Dicke model of 20 + 50 qubits with a direct dipole coupling

Qubits with Pauli matrices X, Y, Z form groups of N = 20 and 50, and Σₛ sums over group s. They couple to an untruncated mode through q = a + a† and yₛ = ΣₛXᵢ/√Nₛ. In units of a's quantum,
H = a†a + 0.125Σ₁Zᵢ + 0.75Σ₂Zᵢ + 0.6qy₁ + 0.4qy₂ − 0.1y₁y₂.
Enclose the ground energy E over all spin sectors, and ⟨q²⟩.

Bounds are rounded outwards (lower ones down, upper ones up), and product states' energies are rounded up. Gaps come from the printed numbers.

With |A|² = A†A, a†a = |a − a†|²/4 + q²/4 − 1/2, so the commuting coordinates x = (q, y₁, y₂) have the potential xᵀKx/4, with K = [1, 1.2, 0.8; 1.2, 0, −0.2; 0.8, −0.2, 0]. The qubits' splittings are Δ = 0.25, 1.5. If each group were an oscillator (Holstein–Primakoff), the squared frequencies would be the eigenvalues of diag(1, 0.25, 1.5)(K + diag(0, 0.25, 1.5)), so z³ − 3.3125z² + 1.118125z + 0.888375 = 0 and z ≈ −0.363, 0.875, 2.80. A negative root means that ⟨X⟩ = 0 is unstable at large N, so there is no estimate. A product state with ⟨X⟩ = 0.995, 0.595, and each mode in its best Gaussian state, gives E ≤ −51.2082. Ritz's method on 7936 permutation-symmetric states about it gives E ≤ −51.2484, a gain of C ≈ 0.0402.

From below, subtract |A|²/4 for one operator A on each mode and each qubit, as if the ground state were a Gaussian in x.
For a: A = (a − a†) + 0.9415q + 1.4804y₁ + 0.3816y₂. Its commutator leaves (0.9415 − 1)/2 = −0.02925.
For a qubit of group 1: A = −icY + 1.5921(X − y₁/√20) + (0.0265q + 0.0639y₁ − 0.0118y₂)/√20. Its own X has the weight 1.5921 + (0.0639 − 1.5921)/20 = 1.51569, so c = 0.25/1.51569 ≈ 0.16494 makes the commutator supply 0.125Z. In the sum over the group, Σ(X − y/√N)² = N − y² and its cross terms cancel, so the group costs 20(c² + 1.5921²)/4 ≤ 12.81.
For a qubit of group 2: A = −icY + 1.3673(X − y₂/√50) + (0.3359q − 0.5821y₁ + 1.3128y₂)/√50. Its own X has the weight 1.3673 + (1.3128 − 1.3673)/50 = 1.36621, so c = 1.5/1.36621 ≈ 1.09793, and the cost is 50(c² + 1.3673²)/4 ≤ 38.437.
Let W's rows be the linear forms in x that end each A. What is left of K is
K + diag(0, 1.5921², 1.3673²) − WᵀW = [0.00004669, 0.00003744, 0.00006678; 0.00003744, 0.00027463, 0.00001426; 0.00006678, 0.00001426, 0.00030765].
That is positive semidefinite, with the nonzero pivots 4.7e-5, 2.4e-4, 2.1e-4, so E ≥ −0.02925 − 12.81 − 38.437 = −51.27625.

With more digits, and with parts of W left out:
restriction | lower bound | gap/C | time
no x in the mode's A (adiabatic) | −51.709 | 11 | 10 ms
W diagonal | −52.324 | 27 | 10 ms
no q in the qubits' A | −51.336 | 2.2 | 10 ms
no y in the mode's A | −51.706 | 11 | 10 ms
no restriction | −51.2743 | 0.64 | 10 ms

Re-optimized squares give H + 0.01q² ≥ −50.5439 and H − 0.01q² ≥ −52.0836. Subtracting E ≤ −51.2484 and dividing shows 70.45 ≤ ⟨q²⟩ ≤ 83.52 in the ground state, where a's vacuum has 1.

With one thing changed, and C taken afresh in each row:
change | product state's ⟨X⟩ | its energy | oscillator estimate | E | gap/C
mode–qubit couplings × 0.25 | 0, 0 | −40.000000 | −40.037600 | [−40.037086, −40.037004] | 0.0022
× 0.5 | 0.867, 0.177 | −40.636 | unstable | [−40.715, −40.676] | 0.98
× 0.75 | 0.98, 0.366 | −44.084 | unstable | [−44.146, −44.121] | 0.68
× 1.5 | 0.999, 0.878 | −80.834 | unstable | [−80.899, −80.856] | 2.0
× 2 | 1, 0.958 | −130.117 | unstable | [−130.192, −130.152] | 1.1
each N × 4 | 0.995, 0.595 | −204.832 | unstable | [−204.899, −204.873] | 0.63
each N × 20 | 0.995, 0.595 | −1024.164 | unstable | [−1024.231, −1024.205] | 0.63